Bottom of the lowest band, from local energies, in a hexagonal lattice with plane group p31m

A particle in the infinite continuum has H = −∇² + V, where

V = 0.3 C₁ + 0.2 C₂
C₁ = sin(2x − y) − sin(x − 2y) − sin(x + y)
C₂ = sin(3x − 2y) + sin(3x − y) − sin(2x − 3y) − sin(2x + y) − sin(x − 3y) − sin(x + 2y)

The coordinates are the phases bᵢ·r of the cell's reciprocal basis, so ∇² = ∂x² + ∂x∂y + ∂y², with energies in units of ħ²b₁²/2m. Reciprocal vectors G = (h, j) have integer entries, and |G|² = h² + hj + j². Bound the least energy E₀, which is measured from V's mean.

Bounds are rounded outwards (lower ones down, upper ones up). Percentages come from the printed numbers.

Term by term V ≥ −(0.3×3 + 0.2×6) = −2.1, and subdividing the cell proves V ≥ v = −1.41. To improve on E₀ ≥ −1.41, write H = (∇ + ∇S)†·(∇ + ∇S) + ε, with S real and periodic. Here ε = V + ∇²S − |∇S|² is the local energy of exp(−S). The first term is nonnegative and annihilates exp(−S), so min ε ≤ E₀ ≤ max ε (Barta).

Build S from C₁ and C₂. Each symmetrized wave C below has −∇²C = tC, so its coefficient in ∇Cᵢ·∇Cⱼ is that in CᵢCⱼ times (tᵢ + tⱼ − t)/2.

wave | t | size at most
C₁ | 3 | 3
C₂ | 7 | 6
C₃ = cos x + cos y + cos(x − y) | 1 | 3
C₄ = cos(2x − y) + cos(x − 2y) + cos(x + y) | 3 | 3
C₅ = cos 2x + cos 2y + cos(2x − 2y) | 4 | 3
C₆ = cos(3x − 2y) + cos(3x − y) + cos(2x − 3y) + cos(2x + y) + cos(x − 3y) + cos(x + 2y) | 7 | 6
C₇ = cos 3x + cos 3y + cos(3x − 3y) | 9 | 3
C₈ = cos(4x − 2y) + cos(2x − 4y) + cos(2x + 2y) | 12 | 3
C₉ = cos(4x − 3y) + cos(4x − y) + cos(3x − 4y) + cos(3x + y) + cos(x − 4y) + cos(x + 3y) | 13 | 6
C₁₀ = cos 4x + cos 4y + cos(4x − 4y) | 16 | 3
C₁₁ = cos(5x − 3y) + cos(5x − 2y) + cos(3x − 5y) + cos(3x + 2y) + cos(2x − 5y) + cos(2x + 3y) | 19 | 6
C₁₂ = cos(5x − 4y) + cos(5x − y) + cos(4x − 5y) + cos(4x + y) + cos(x − 5y) + cos(x + 4y) | 21 | 6
C₁₃ = cos 5x + cos 5y + cos(5x − 5y) | 25 | 3
C₁₄ = cos(6x − 3y) + cos(3x − 6y) + cos(3x + 3y) | 27 | 3
C₁₅ = cos(6x − 4y) + cos(6x − 2y) + cos(4x − 6y) + cos(4x + 2y) + cos(2x − 6y) + cos(2x + 4y) | 28 | 6

C₁² = 3/2 − C₄ + C₇ − (1/2) C₈, so |∇C₁|² = 9/2 − (3/2) C₄ − (3/2) C₇ + (3/2) C₈
C₁C₂ = C₃ − C₅ − (1/2) C₆ + (1/2) C₉ + C₁₀ − (1/2) C₁₁, so ∇C₁·∇C₂ = (9/2) C₃ − 3 C₅ − (3/4) C₆ − (3/4) C₉ − 3 C₁₀ + (9/4) C₁₁
C₂² = 3 + C₃ − C₄ − C₆ − C₈ + C₁₀ + C₁₂ + C₁₃ − C₁₄ − (1/2) C₁₅, so |∇C₂|² = 21 + (13/2) C₃ − (11/2) C₄ − (7/2) C₆ − C₈ − C₁₀ − (7/2) C₁₂ − (11/2) C₁₃ + (13/2) C₁₄ + (7/2) C₁₅

For S = s₁C₁ + s₂C₂, ε has mean −4.5 s₁² − 21 s₂², and its terms include C₁ times 0.3 − 3 s₁ and C₂ times 0.2 − 7 s₂.

The coefficients 0.1 and 1/35 would make ∇²S cancel V. Tuned for a term-by-term estimate, S = 0.1 C₁ + 0.028 C₂ gives
ε = −0.061464 + 0.004 C₂ − 0.030296 C₃ + 0.019312 C₄ + 0.0168 C₅ + 0.006944 C₆ + 0.015 C₇ − 0.014216 C₈ + 0.0042 C₉ + 0.017584 C₁₀ − 0.0126 C₁₁ + 0.002744 C₁₂ + 0.004312 C₁₃ − 0.005096 C₁₄ − 0.002744 C₁₅.
The waves add up to at most 0.56724 in size, so E₀ ≥ −0.6288.

Tuned for the true minimum, S = 0.077 C₁ + 0.028 C₂ gives
ε = −0.0431445 + 0.069 C₁ + 0.004 C₂ − 0.0245 C₃ + 0.0132055 C₄ + 0.012936 C₅ + 0.005978 C₆ + 0.0088935 C₇ − 0.0081095 C₈ + 0.003234 C₉ + 0.01372 C₁₀ − 0.009702 C₁₁ + 0.002744 C₁₂ + 0.004312 C₁₃ − 0.005096 C₁₄ − 0.002744 C₁₅.
Subdivision proves −0.2347 ≤ ε ≤ 0.167 everywhere.

Since min ε is concave in S, it can be maximized numerically, and then proved by subdivision. The listed waves join S in order of their terms' sizes in the last ε above. The shortfall is measured from the upper end of −0.06426 ≤ E₀ ≤ −0.06425, which Ritz's method and a Schur complement give in 468 fully symmetric functions (the ground state is positive, so it has that symmetry).

waves in S | rounded coefficients of C₁, C₂ | E₀ ≥ | relative shortfall | time
C₁ and C₂ | 0.077, 0.028 | −0.2341 | 264% | 16 ms
+ C₃, C₁₁ | 0.094, 0.029 | −0.1595 | 148% | 35 ms
+ C₄, C₅, C₁₀ | 0.093, 0.028 | −0.1186 | 85% | 58 ms
+ C₆, C₇, C₈, C₉, C₁₂, C₁₃, C₁₄, C₁₅ | 0.100, 0.028 | −0.0737 | 15% | 0.2 s
+ 15 more from the previous row's ε | 0.10, 0.028 | −0.0693 | 7.9% | 0.6 s

The dual of the first row minimizes the energy over densities subject only to the uncertainty relation ⟨−∇²⟩ ≥ (9/4) ⟨C₁⟩²/⟨9/2 − (3/2) C₄ − (3/2) C₇ + (3/2) C₈⟩ and those for other mixtures of C₁ and C₂. These means are uncertified:

mean of | relaxed density | ground state
C₁ | −0.76 | −0.31
C₂ | −0.92 | −0.20
−∇² | 0.18 | 0.068

Second-order perturbation theory gives −0.3²×(3/2)/3 − 0.2²×3/7 ≈ −0.06214, which is provably too high, by about 3.3% of |E₀|.